Delsarte–Yudin bounds for 34 particles on the sphere S³ with the Riesz repulsion 1/r^(3/2)

N = 34 classical particles lie on the unit sphere in ℝ⁴, and r is the chord between two. The energy E sums 1/r^(3/2) over all 561 pairs, and E₀ is its minimum.

Bounds are rounded outwards (lower ones down, upper ones up). Gaps come from the printed bounds.

With t = x·y = 1 − r²/2, a pair has f(t) = 1/(2 − 2t)^(3/4). The zonal polynomials of S³ are P₁ = t, P₂ = (4t² − 1)/3, P₃ = 2t³ − t, P₄ = (16t⁴ − 12t² + 1)/5, P₅ = (16t⁵ − 16t³ + 3t)/3, P₆ = (64t⁶ − 80t⁴ + 24t² − 1)/7, … By the addition theorem, each structure factor S_k = 1 + (1/17) Σ_pairs P_k(t) is a sum of squares. For h = Σ c_k P_k,
E = 578 c₀ − 17 h(1) + Σ_pairs (f − h) + 17 Σ_(k≥1) c_k S_k,
so E₀ ≥ 578 c₀ − 17 h(1) if h ≤ f and c₁, c₂, … ≥ 0.

Where should h touch f? The uniform moments are ⟨t^j⟩ = 0, 1/4, 0, 1/8, 0, 5/64, 0, … If S₁ to S_m vanished, a particle's 33 partners would have Σ t^j = 34⟨t^j⟩ − 1 = −1, 15/2, −1, 13/4, −1, 53/32, −1, … up to j = m. Rule m, the Gauss or Radau quadrature for these sums, puts w partners at each root t of a polynomial. As f's derivatives are nonnegative, its Hermite interpolant there is an h ≤ f. Each has c_k ≥ 0, and proves E₀ ≥ 17 Σ w f. The last column is the rule's own 1 + Σ w P_(m+1)(t), which no real configuration can make negative. All entries are calculated from the unrounded t and w.
m | polynomial | t (w) | f(t) | lower bound | S_(m+1)
1 | 33t + 1 | −1/33 (33) | 0.5814 | 326.1 | −10
2 | (t + 1)(64t − 13) | −1 (6.4), 0.203 (26.6) | 0.3536, 0.7050 | 357.2 | −10
3 | 58t² + 6t − 13 | −0.528 (15.76), 0.425 (17.24) | 0.4327, 0.8999 | 379.6 | −4.7
4 | (t + 1)(78t² − 14t − 13) | −1 (2.15), −0.328 (17.36), 0.508 (13.49) | 0.3536, 0.4806, 1.012 | 386.77 | −4.1
5 | 20t³ + 6t² − 8t − 1 | −0.746 (6.97), −0.119 (15.37), 0.565 (10.66) | 0.3914, 0.5467, 1.110 | 390.379 | −0.97
6 | (t + 1)(112t³ + 18t² − 42t − 3) | −1 (0.62), −0.664 (7.84), −0.070 (14.37), 0.574 (10.17) | 0.3536, 0.4058, 0.5651, 1.128 | 390.794 | 2.3
At m = 7, 32t⁴ + 80t³ + 6t² − 30t − 3 has a root outside (−1, 1). Rule 6 has S₈ = 5.0, S₉ = −1.6, S₁₀ = −0.21, S₁₁ = 0.95, S₁₂ = 1.4.

For an explicit h of degree 5, round the nodes to −0.75, −0.75, −0.1, −0.1, 0.55, 0.55 (doubled where h is tangent). Calculated unrounded and shown to 6 decimals, f's divided differences are
order 0: 0.390795, 0.390795, 0.553583, 0.553583, 1.082226, 1.082226
order 1: 0.167484, 0.250444, 0.377443, 0.813297, 1.803711
order 2: 0.127631, 0.195384, 0.670544, 1.523713
order 3: 0.104236, 0.365508, 1.312567
order 4: 0.200979, 0.728507
order 5: 0.405791
h = 0.390795 + 0.167484(t + 0.75) + 0.127631(t + 0.75)² + 0.104236(t + 0.75)²(t + 0.1) + 0.200979(t + 0.75)²(t + 0.1)² + 0.405791(t + 0.75)²(t + 0.1)²(t − 0.55)
= 0.593938 + 0.432649t + 0.326771t² + 0.420538t³ + 0.667639t⁴ + 0.405791t⁵
= 0.759086 + 0.769727 P₁ + 0.620625 P₂ + 0.413164 P₃ + 0.208637 P₄ + 0.076086 P₅.
Here f − h = (t + 0.75)²(t + 0.1)²(t − 0.55)² f⁽⁶⁾(ξ)/720 ≥ 0, h(1) = 2.84733 and E₀ ≥ 390.34.

Rule 6 violates S₉ ≥ 0. Linear programs go further, with h ≤ f proved in interval arithmetic.
degree | k > 6 held at S_k ≈ 0 | nearest shells t (w) with w ≥ 0.01, uncertified | lower bound | next S_k ≤ −0.002 (k ≤ 22) | seconds
9 | 9 | −0.62 (7.34), −0.06 (13.99), 0.575 (10.1) | 390.831 | S₁₀ = −1.8 | 0.04
10 | 9, 10 | −0.416 (5.03), −0.029 (12.37), 0.577 (9.96) | 390.889 | S₁₁ = −0.74 | 0.04
11 | 9, 10, 11 | −0.31 (5.59), −0.006 (10.8), 0.578 (9.9) | 390.911 | – | 0.04

The best of 1000 numerical descents has, numerically, 8 kinds of site, with t from −0.919 to 0.628. Its verified energy gives 390.911 ≤ E₀ ≤ 391.260. Random positions average 484.12, so the correlation energy (the amount that the upper bound saves) is 92.86. Relative to the correlation energy, the gap is 70% at degree 1, 37% at 2, 13% at 3, 4.8% at 4, 0.95% at 5, 0.50% at 6, 0.46% at 9, 0.40% at 10 and 0.38% at 11.

Of the remaining gap of 0.349, Σ (f − h) supplies 51.1% (all shares are uncertified, and from unrounded values). Here the trial's pairs are assigned to the relaxed optimum's nearest shell in t:
r | partners, relaxed | partners, trial | share of gap
0.919 | 9.90 | 10.06 | 40.5%
1.418 | 10.8 | 8.65 | 9.3%
1.619 | 5.59 | 8.06 | 0.6%
1.848 | 5.96 | 5.29 | 0.4%
1.972 | 0.75 | 0.94 | 0.3%
The S_k supply 48.9%. Forbidding P_k at degree 11 adds the last column to the relative gap. A 0 means zero within the solvers' tolerance.
k | c_k | relaxed S_k | trial S_k | share of gap | loss
1 | 0.793 | 0 | 1.0×10⁻⁹ | under 0.1% | 172%
2 | 0.665 | 0 | 0.00039 | 1.3% | 61%
3 | 0.465 | 0 | 5.2×10⁻⁵ | 0.1% | 29%
4 | 0.265 | 0 | 0.0013 | 1.7% | 11%
5 | 0.114 | 0 | 0.011 | 6.1% | 3.9%
6 | 0.0293 | 0 | 0.035 | 5.0% | 0.21%
7 | 0 | 2.9 | 3.5 | 0% | 0
8 | 0 | 3.3 | 1.8 | 0% | 0
9 | 0.00525 | 0 | 0.18 | 4.6% | 0.11%
10 | 0.00547 | 0 | 1.1 | 29.5% | 0.087%
11 | 0.00225 | 0 | 0.055 | 0.6% | 0.024%

No slack term can exceed the gap, so a ground state has every r ≥ 0.56 (by interval bounds on the last f − h; the trial's least is 0.862) and S₁ ≤ 0.349/(17c₁) ≤ 0.026, or |Σx| ≤ 0.95.